Anticommuting sets for the transverse-field Ising model on a wheel with five spokes

Each site has a spin ½ with Pauli matrices X, Y, Z, and a string is a product of these. Enclose the lowest eigenvalue E₀ of
  (a) H = Z₁Z₂ + Z₁Z₅ + Z₁Z₆ + Z₂Z₃ + Z₂Z₆ + Z₃Z₄ + Z₃Z₆ + Z₄Z₅ + Z₄Z₆ + Z₅Z₆ − 4X₁ − 4X₂ − 4X₃ − 4X₄ − 4X₅ − 4X₆
  (b) H = 3Z₁Z₂ + 3Z₁Z₅ + Z₁Z₆ + 3Z₂Z₃ + Z₂Z₆ + 3Z₃Z₄ + Z₃Z₆ + 3Z₄Z₅ + Z₄Z₆ + Z₅Z₆ − 5X₁ − 5X₂ − 5X₃ − 5X₄ − 5X₅ − 3X₆

Bounds are rounded outwards (lower ones down, upper ones up). Percentages come from the rounded numbers as printed.

(a) Giving each term its own lowest eigenvalue, E₀ ≥ −34. These terms anticommute:
  Z₁Z₂ with X₁, X₂
  Z₁Z₅ with X₁, X₅
  Z₁Z₆ with X₁, X₆
  Z₂Z₃ with X₂, X₃
  Z₂Z₆ with X₂, X₆
  Z₃Z₄ with X₃, X₄
  Z₃Z₆ with X₃, X₆
  Z₄Z₅ with X₄, X₅
  Z₄Z₆ with X₄, X₆
  Z₅Z₆ with X₅, X₆
A sum Σ aP of mutually anticommuting strings squares to Σ a², so it is at least −√(Σ a²). Splitting the terms into such groups,
  −4X₁ + Z₁Z₂ ≥ −√(16 + 1) = −√17
  −4X₂ + Z₂Z₃ ≥ −√(16 + 1) = −√17
  −4X₃ + Z₃Z₄ ≥ −√(16 + 1) = −√17
  −4X₄ + Z₄Z₅ ≥ −√(16 + 1) = −√17
  −4X₅ + Z₁Z₅ ≥ −√(16 + 1) = −√17
  −4X₆ + Z₁Z₆ ≥ −√(16 + 1) = −√17
  Z₂Z₆ + Z₃Z₆ + Z₄Z₆ + Z₅Z₆ ≥ −4 (term by term)
and E₀ ≥ −4 − 6√17 ≥ −28.7387.

Putting a = ⟨P⟩ gives Σ⟨P⟩² ≤ 1 on any such set. These inequalities can be added with weights, even where the sets overlap. The weighted sets
  3 × {Z₁Z₂, X₁}
  3 × {Z₂Z₃, X₂}
  3 × {Z₃Z₄, X₃}
  2 × {Z₁Z₅, X₁}
  1 × {Z₁Z₅, X₅}
  2 × {Z₄Z₅, X₄}
  1 × {Z₄Z₅, X₅}
  3 × {Z₁Z₆, X₆}
  2 × {Z₂Z₆, X₂}
  1 × {Z₂Z₆, X₆}
  2 × {Z₃Z₆, X₃}
  1 × {Z₃Z₆, X₆}
  3 × {Z₄Z₆, X₄}
  3 × {Z₅Z₆, X₅}
add up to 3⟨Z₁Z₂⟩² + 3⟨Z₁Z₅⟩² + 3⟨Z₁Z₆⟩² + 3⟨Z₂Z₃⟩² + 3⟨Z₂Z₆⟩² + 3⟨Z₃Z₄⟩² + 3⟨Z₃Z₆⟩² + 3⟨Z₄Z₅⟩² + 3⟨Z₄Z₆⟩² + 3⟨Z₅Z₆⟩² + 5⟨X₁⟩² + 5⟨X₂⟩² + 5⟨X₃⟩² + 5⟨X₄⟩² + 5⟨X₅⟩² + 5⟨X₆⟩² ≤ 30. By Cauchy–Schwarz, with each squared coupling divided by its coefficient in that sum,
  ⟨H⟩² ≤ 30·(1/3 + 1/3 + 1/3 + 1/3 + 1/3 + 1/3 + 1/3 + 1/3 + 1/3 + 1/3 + 16/5 + 16/5 + 16/5 + 16/5 + 16/5 + 16/5) = 676,
so E₀ ≥ −26.

For an upper bound, take these blocks side by side (unnormalized, with Z = 1 on ↑):
  5|↑↑↑⟩ + 6|↑↑↓⟩ + 6|↑↓↑⟩ + 7|↑↓↓⟩ + 7|↓↑↑⟩ + 6|↓↑↓⟩ + 6|↓↓↑⟩ + 5|↓↓↓⟩ on sites 1, 2 and 5, with ⟨X₁⟩ = 71/73, ⟨Z₁⟩ = ⟨Z₂⟩ = ⟨Z₅⟩ = 0, ⟨X₂⟩ = ⟨X₅⟩ = 72/73, ⟨Z₁Z₂⟩ = ⟨Z₁Z₅⟩ = −12/73
  3|↑↑↑⟩ + 4|↑↑↓⟩ + 4|↑↓↑⟩ + 4|↑↓↓⟩ + 4|↓↑↑⟩ + 4|↓↑↓⟩ + 4|↓↓↑⟩ + 3|↓↓↓⟩ on sites 3, 4 and 6, with ⟨X₃⟩ = ⟨X₄⟩ = ⟨X₆⟩ = 56/57, ⟨Z₃⟩ = ⟨Z₄⟩ = ⟨Z₆⟩ = 0, ⟨Z₃Z₄⟩ = ⟨Z₃Z₆⟩ = ⟨Z₄Z₆⟩ = −7/57
A term's mean is the product of its parts' means in the blocks. This gives ⟨H⟩ = −12/73 − 12/73 − 7/57 − 7/57 − 7/57 − 4·(71/73) − 4·(72/73) − 4·(56/57) − 4·(56/57) − 4·(72/73) − 4·(56/57) ≤ −24.2674.

Hence −26 ≤ E₀ ≤ −24.2674, a gap of 7.1% of the trial energy's depth below the spectrum's mean (at 0). Numerically (uncertified) E₀ ≈ −24.5333, so the lower bound has 85% of the slack. In the numerical ground state the sets have Σ⟨P⟩² ≈ 0.98, 0.98, 0.98, 0.98, 0.98, 0.98, 0.98, 0.96, 0.97, 0.96, 0.97, 0.96, 0.97, 0.97. Equality in the bound would need, among other things, ⟨Z₁Z₆⟩ ≈ −0.38, ⟨Z₂Z₆⟩ ≈ −0.38 and ⟨Z₃Z₆⟩ ≈ −0.38, where that state has −0.09, −0.09 and −0.09.

(b) Term by term, E₀ ≥ −48. Grouping the terms,
  −5X₁ + 3Z₁Z₂ ≥ −√(25 + 9) = −√34
  −5X₂ + 3Z₂Z₃ ≥ −√(25 + 9) = −√34
  −5X₃ + 3Z₃Z₄ ≥ −√(25 + 9) = −√34
  −5X₄ + 3Z₄Z₅ ≥ −√(25 + 9) = −√34
  −5X₅ + 3Z₁Z₅ ≥ −√(25 + 9) = −√34
  −3X₆ + Z₁Z₆ ≥ −√(9 + 1) = −√10
  Z₂Z₆ + Z₃Z₆ + Z₄Z₆ + Z₅Z₆ ≥ −4 (term by term)
and E₀ ≥ −4 − √10 − 5√34 ≥ −36.3171.

The weighted sets
  6 × {Z₁Z₂, X₁}
  6 × {Z₂Z₃, X₂}
  6 × {Z₃Z₄, X₃}
  1 × {Z₁Z₅, X₁}
  5 × {Z₁Z₅, X₅}
  6 × {Z₄Z₅, X₄}
  2 × {Z₁Z₆, X₆}
  1 × {Z₂Z₆, X₂}
  1 × {Z₂Z₆, X₆}
  1 × {Z₃Z₆, X₃}
  1 × {Z₃Z₆, X₆}
  1 × {Z₄Z₆, X₄}
  1 × {Z₄Z₆, X₆}
  2 × {Z₅Z₆, X₅}
add up to 6⟨Z₁Z₂⟩² + 6⟨Z₁Z₅⟩² + 2⟨Z₁Z₆⟩² + 6⟨Z₂Z₃⟩² + 2⟨Z₂Z₆⟩² + 6⟨Z₃Z₄⟩² + 2⟨Z₃Z₆⟩² + 6⟨Z₄Z₅⟩² + 2⟨Z₄Z₆⟩² + 2⟨Z₅Z₆⟩² + 7⟨X₁⟩² + 7⟨X₂⟩² + 7⟨X₃⟩² + 7⟨X₄⟩² + 7⟨X₅⟩² + 5⟨X₆⟩² ≤ 40. By Cauchy–Schwarz,
  ⟨H⟩² ≤ 40·(9/6 + 9/6 + 1/2 + 9/6 + 1/2 + 9/6 + 1/2 + 9/6 + 1/2 + 1/2 + 25/7 + 25/7 + 25/7 + 25/7 + 25/7 + 9/5) = 8304/7,
so E₀ ≥ −34.4425.

For an upper bound, start from the state with X₁ = X₂ = X₃ = X₄ = X₅ = X₆ = 1. With c = cos θ and s = sin θ, U = exp(iθG/2) has U†PU = cP + i·sPG if P anticommutes with G. Apply U in turn for
  G = Z₁Y₅, c₁ = 24/25, s₁ = −7/25
  G = Y₄Z₅, c₂ = 24/25, s₂ = −7/25
  G = Y₃Z₄, c₃ = 24/25, s₃ = −7/25
  G = Z₁Y₂, c₄ = 24/25, s₄ = −7/25
Only products of the fixed strings have nonzero means in the starting state, so ⟨Z₁Z₂⟩ = s₄ = −7/25, ⟨Z₁Z₅⟩ = s₁ = −7/25, ⟨Z₁Z₆⟩ = ⟨Z₂Z₆⟩ = ⟨Z₃Z₆⟩ = ⟨Z₄Z₆⟩ = ⟨Z₅Z₆⟩ = 0, ⟨Z₂Z₃⟩ = s₁s₂s₃s₄ = 2401/390625, ⟨Z₃Z₄⟩ = s₃ = −7/25, ⟨Z₄Z₅⟩ = s₂ = −7/25, ⟨X₁⟩ = c₁c₄ = 576/625, ⟨X₂⟩ = c₄ = 24/25, ⟨X₃⟩ = c₃ = 24/25, ⟨X₄⟩ = c₂c₃ = 576/625, ⟨X₅⟩ = c₁c₂ = 576/625, ⟨X₆⟩ = 1. This gives ⟨H⟩ = 3·(−7/25) + 3·(−7/25) + 3·(2401/390625) + 3·(−7/25) + 3·(−7/25) − 5·(576/625) − 5·(24/25) − 5·(24/25) − 5·(576/625) − 5·(576/625) − 3 ≤ −29.7655.

Hence −34.4425 ≤ E₀ ≤ −29.7655, a gap of 16% of the trial energy's depth below the spectrum's mean (at 0). Numerically E₀ ≈ −30.3449, so the lower bound has 88% of the slack. In the ground state the sets have Σ⟨P⟩² ≈ 0.92, 0.92, 0.92, 0.92, 0.92, 0.92, 0.98, 0.84, 0.98, 0.84, 0.98, 0.84, 0.98, 0.84. Equality in the bound would need, among other things, ⟨Z₁Z₂⟩ ≈ −0.58, ⟨Z₁Z₅⟩ ≈ −0.58 and ⟨Z₂Z₃⟩ ≈ −0.58, where that state has −0.28, −0.28 and −0.28.